Seven quantum particles joined as a network of 19 bonds: bounds from springs

Seven distinguishable particles of mass 1 move in the three-dimensional continuum at zero total momentum. They are bonded along 12, 13, 14, 15, 16, 17, 23, 24, 25, 26, 27, 34, 35, 45, 46, 47, 56, 57, 67, and H = Σpᵢ²/2mᵢ + Σ_bonds v(r), with ħ = 1. Bound the ground-state energy E for v = −1/r and v = r.

Bounds are rounded outwards (lower ones down, upper ones up), and the constants in their formulas in the safe direction. Percentages come from the printed numbers.

If the kinetic energy is at least Σap², with each p conjugate to its bond, then E is at least the sum of the lowest levels e(a) of ap² + v. The naive split divides each particle's 1/2m equally among its bonds. Any springs kr²/2 on the bonds give a split that wastes nothing: if their ground state has ⟨r²⟩ = (3/2)D on a bond, then a = kD²/2 and p = Σₗ⟨rₗ·r⟩pₗ/⟨r²⟩ (optimized Hall–Post). In the tables D, a and e are rounded down in turn, and sums count each bond of a row. For k = 1 the normal modes' z = ω² solve (z − 4)(z − 6)(z − 7)⁴ = 0, and are 4, 6, 7, 7, 7, 7, so Σω = ΣD ≈ 15.03.
bonds | naive a | D | a
12, 14, 15, 24, 25, 45 | 1/12 + 1/12 = 1/6 | 0.755928 | 0.285713
13, 23, 34, 35 | 1/12 + 1/8 = 5/24 | 0.837285 | 0.350523
16, 17, 26, 27, 46, 47, 56, 57 | 1/12 + 1/10 = 11/60 | 0.791410 | 0.313164
67 | 1/10 + 1/10 = 1/5 | 0.816496 | 0.333332

For v = −1/r, scaling gives e(a) = −0.25/a. The best springs obey k ∝ 1/D^(3/2), solved by iteration (0.1 s) and rounded.
bond | naive e | e at k = 1 | tuned k | D | a | e
12 (×6) | −1.500 | −0.8751 | 1 | 0.77732 | 0.30211 | −0.8276
13 (×4) | −1.200 | −0.7133 | 0.78 | 0.91809 | 0.32872 | −0.7606
16 (×8) | −1.364 | −0.7984 | 0.92 | 0.82361 | 0.31203 | −0.8013
67 | −1.250 | −0.7501 | 0.86 | 0.86066 | 0.31851 | −0.7850
Summing over bonds gives E ≥ −25.962 (naive), −15.2411 (k = 1) and −15.2034 (tuned k). Parabolas α + 0.395 kr²/2 that touch v lie above it, so envelope theory gives Σα + (3/2)Σω ≤ −20.265 + 21.496 × √0.395, and E ≤ −6.754. A Gaussian with variances sD has ⟨H⟩ ≤ 5.3739/s − 16.654/√s, so E ≤ −12.902 at s = 0.416. Write it as exp(−ρ²/4s). Any function of this hyperradius ρ sees at most −1.1942∇² − 67.664/ρ in 18 dimensions, the operator that reproduces those terms, so E ≤ −13.266.
Thus −15.2034 ≤ E ≤ −13.266. Relative to the best upper bound, the three splits fall short by 96%, 15% and 15%, and the envelope misses by 49%. Tuning the springs closes 2% of the gap left at k = 1.

For v = r, scaling gives e(a) ≥ 2.3381 a^(1/3). The best springs obey k ∝ 1/√D, solved by iteration (0.06 s) and rounded.
bond | naive e | e at k = 1 | tuned k | D | a | e
12 (×6) | 1.286 | 1.539949 | 1 | 0.761386 | 0.289854 | 1.547353
13 (×4) | 1.386 | 1.648549 | 0.94 | 0.856626 | 0.344889 | 1.639669
16 (×8) | 1.328 | 1.587767 | 0.98 | 0.799370 | 0.313106 | 1.587669
67 | 1.367 | 1.621145 | 0.96 | 0.827605 | 0.328766 | 1.613709
Summing over bonds gives E ≥ 25.251 (naive), 30.157171 (k = 1) and 30.157855 (tuned k). Parabolas α + 0.914 kr²/2 that touch v lie above it, so envelope theory gives Σα + (3/2)Σω ≤ 10.646 + 22.277 × √0.914, and E ≤ 31.944. A Gaussian with variances sD has ⟨H⟩ ≤ 5.5691/s + 27.128 √s, so E ≤ 30.245 at s = 0.552. Functions of its hyperradius see at most −1.2376∇² + 6.4836 ρ in 18 dimensions, so E ≤ 30.226.
Thus 30.157855 ≤ E ≤ 30.226. Relative to the best upper bound, the three splits fall short by 16%, 0.23% and 0.23%, and the envelope misses by 5.7%. Tuning the springs closes under 1% of the gap left at k = 1.